Free energy of the five-state Potts antiferromagnet on the pyrochlore lattice

The infinite pyrochlore lattice has sites A, B, C and D in each cell (x,y,z). The bonds are A–B, A–B(−1,0,0), A–C, A–C(0,−1,0), A–D, A–D(0,0,−1), B–C, B–C(1,−1,0), B–D, B–D(1,0,−1), C–D, C–D(0,1,−1) and their translates, where a bare letter means cell 0. Each site has one of the colours a, b, c, d, e, and δᵢⱼ is 1 for equal colours and 0 otherwise. The Boltzmann weight has a factor (1/6)^δᵢⱼ for each bond. Z sums these weights on a box of N sites with free boundaries. Bound p = lim (ln Z)/N, which is −βf per site.

Bounds are rounded outwards (lower ones down, upper ones up). Gaps and percentages come from the printed numbers.

The best product state found is uniform. By Gibbs–Bogoliubov, p is at least any state's entropy plus its mean log weight, here ln 5 + (3/5) ln(1/6), so p ≥ 0.5343.

Order the sites by z, then y, then x, then letter, and write the weight as a product of one factor W per site, which depends on that site and on a few earlier ones, its shield. Summing over the last site turns its W into a number R(shield), and so on backwards, so each site multiplies Z by between min R and max R. Moving a positive factor from some sites in one W to their translates in another leaves p unchanged, and can make R more even. Each site is numbered 0, and its shield 1, 2, … is the first k of its list.
A: B(−1,0,0), C(0,−1,0), D(0,0,−1), D(0,1,−1), C(1,−1,0), D(1,0,−1), D(1,1,−1), D(−1,0,0)
B: A, C(1,−1,0), D(1,0,−1), D(0,1,−1), D(1,1,−1), C(2,−1,0), D(2,0,−1), D(1,−1,0)
C: B, A, D(0,1,−1), D(0,2,−1), D(−1,2,−1), D(1,1,−1), C(−1,0,0), D(−1,1,−1)
D: C, B, A, D(−1,0,0), D(1,−1,0), D(0,−1,0), D(1,1,−1), D(2,−1,0)
Shield states are listed up to permuting the colours.

With nothing moved, only the sites that interact with site 0 matter.
A: W = (1/6)^(δ₀₁ + δ₀₂ + δ₀₃), so R(aaa) = 1/216 + 4 = 865/216, R(aab) = R(aba) = R(abb) = 1/36 + 1/6 + 3 = 115/36, R(abc) = 3×1/6 + 2 = 5/2.
B: W = (1/6)^(δ₀₁ + δ₀₂ + δ₀₃), so R(aaa) = 1/216 + 4 = 865/216, R(aab) = R(aba) = R(abb) = 1/36 + 1/6 + 3 = 115/36, R(abc) = 3×1/6 + 2 = 5/2.
C: W = (1/6)^(δ₀₁ + δ₀₂ + δ₀₃), so R(aaa) = 1/216 + 4 = 865/216, R(aab) = R(aba) = R(abb) = 1/36 + 1/6 + 3 = 115/36, R(abc) = 3×1/6 + 2 = 5/2.
D: W = (1/6)^(δ₀₁ + δ₀₂ + δ₀₃), so R(aaa) = 1/216 + 4 = 865/216, R(aab) = R(aba) = R(abb) = 1/36 + 1/6 + 3 = 115/36, R(abc) = 3×1/6 + 2 = 5/2.
Hence 5/2 × 5/2 × 5/2 × 5/2 ≤ e^(4p) ≤ 865/216 × 865/216 × 865/216 × 865/216, and 0.916 ≤ p ≤ 1.388.

At k = 3, move factors from 1,2 of A to 0,2 of B; 1,3 of A to 0,3 of B; 2,3 of A to 0,3 of C; 2,3 of B to 0,3 of C; 1,2 of C to 0,1 of B; 2,3 of D to 0,1 of B; 1,2 of D to 0,1 of C and 1,3 of D to 0,2 of C.
A: W = (1/6)^(δ₀₁ + δ₀₂ + δ₀₃) · (6/7)^(δ₁₂ + δ₁₃ + δ₂₃), so R(aaa) = 1/343 + 4×216/343 = 865/343, R(aab) = R(aba) = R(abb) = 1/42 + 1/7 + 3×6/7 = 115/42, R(abc) = 3×1/6 + 2 = 5/2.
B: W = (1/6)^(δ₀₁ + δ₀₂ + δ₀₃) · (7/6)^(δ₀₁ + δ₀₂ + δ₀₃) · (4/5)^(−δ₀₁ + δ₂₃), so R(aaa) = 0.007 + 4×0.800 = 3.207, R(aab) = R(aba) = 0.0473 + 0.1944 + 3 ≈ 3.242, R(abb) = 0.1944 + 0.0302 + 3×0.8000 ≈ 2.625, R(abc) = 0.2431 + 2×0.1944 + 2 ≈ 2.632.
C: W = (1/6)^(δ₀₁ + δ₀₂ + δ₀₃) · (7/6)^(δ₀₁ + δ₀₂ + δ₀₃) · (5/4)^(δ₀₃ − δ₁₂), so R(aaa) = 0.007 + 4×0.800 = 3.207, R(aab) = 0.0302 + 0.1944 + 3×0.8000 ≈ 2.625, R(aba) = R(abb) = 0.0473 + 0.1944 + 3 ≈ 3.242, R(abc) = 2×0.1944 + 0.2431 + 2 ≈ 2.632.
D: W = (1/6)^(δ₀₁ + δ₀₂ + δ₀₃) · (6/7)^(δ₁₂ + δ₁₃ + δ₂₃), so R(aaa) = 1/343 + 4×216/343 = 865/343, R(aab) = R(aba) = R(abb) = 1/42 + 1/7 + 3×6/7 = 115/42, R(abc) = 3×1/6 + 2 = 5/2.
Hence, rounding outwards, 5/2 × 2.624 × 2.624 × 5/2 ≤ e^(4p) ≤ 115/42 × 3.242 × 3.242 × 115/42, and 0.940 ≤ p ≤ 1.092.

Next, arbitrary moved factors are optimized for each side separately, the lower one by a local search. The upper bound is then the Markov entropy decomposition, which replaces the entropy per site by that of a site given its shield. Gaps are relative to Δ = p − 0.5344, the gain over uniformly random states, which is 0.458 at the midpoint of the best bounds.
k | shield states | p ≥ | p ≤ | gap/Δ | time
3 | 20 | 0.952 | 1.051 | 22% | 0.09 s
4 | 60 | 0.958 | 1.031 | 16% | 0.1 s
5 | 208 | 0.967 | 1.027 | 13% | 0.2 s
6 | 808 | 0.973 | 1.007 | 7.4% | 0.5 s
7 | 3,420 | 0.979 | 1.003 | 5.2% | 1 s
8 | 15,380 | 0.983 | 1.001 | 3.9% | 13 s

The Bethe approximation, 1.0625, lies 13% of Δ above the best upper bound. At k = 5, the upper bound is 1.388 with nothing moved, no better with one-site factors, 1.029 with pairs and 1.027 with triples, as with all factors.

The local distribution that attains the k = 8 upper bound has, uncertified, ⟨δᵢⱼ⟩ = 0.056, against 0.200 in the product state. With the weight (1/6)^(δᵢⱼ) changed to w^(δᵢⱼ), the bounds on p are these.
w | product state ≥ | k = 5 ≥ | k = 5 ≤
1/20 | 0.251 | 0.802 | 0.911
1/10 | 0.327 | 0.879 | 0.962
1/8 | 0.377 | 0.914 | 0.987
1/6 | 0.534 | 0.967 | 1.027
1/5 | 0.643 | 1.005 | 1.057
1/4 | 0.777 | 1.059 | 1.101
2/5 | 1.059 | 1.197 | 1.220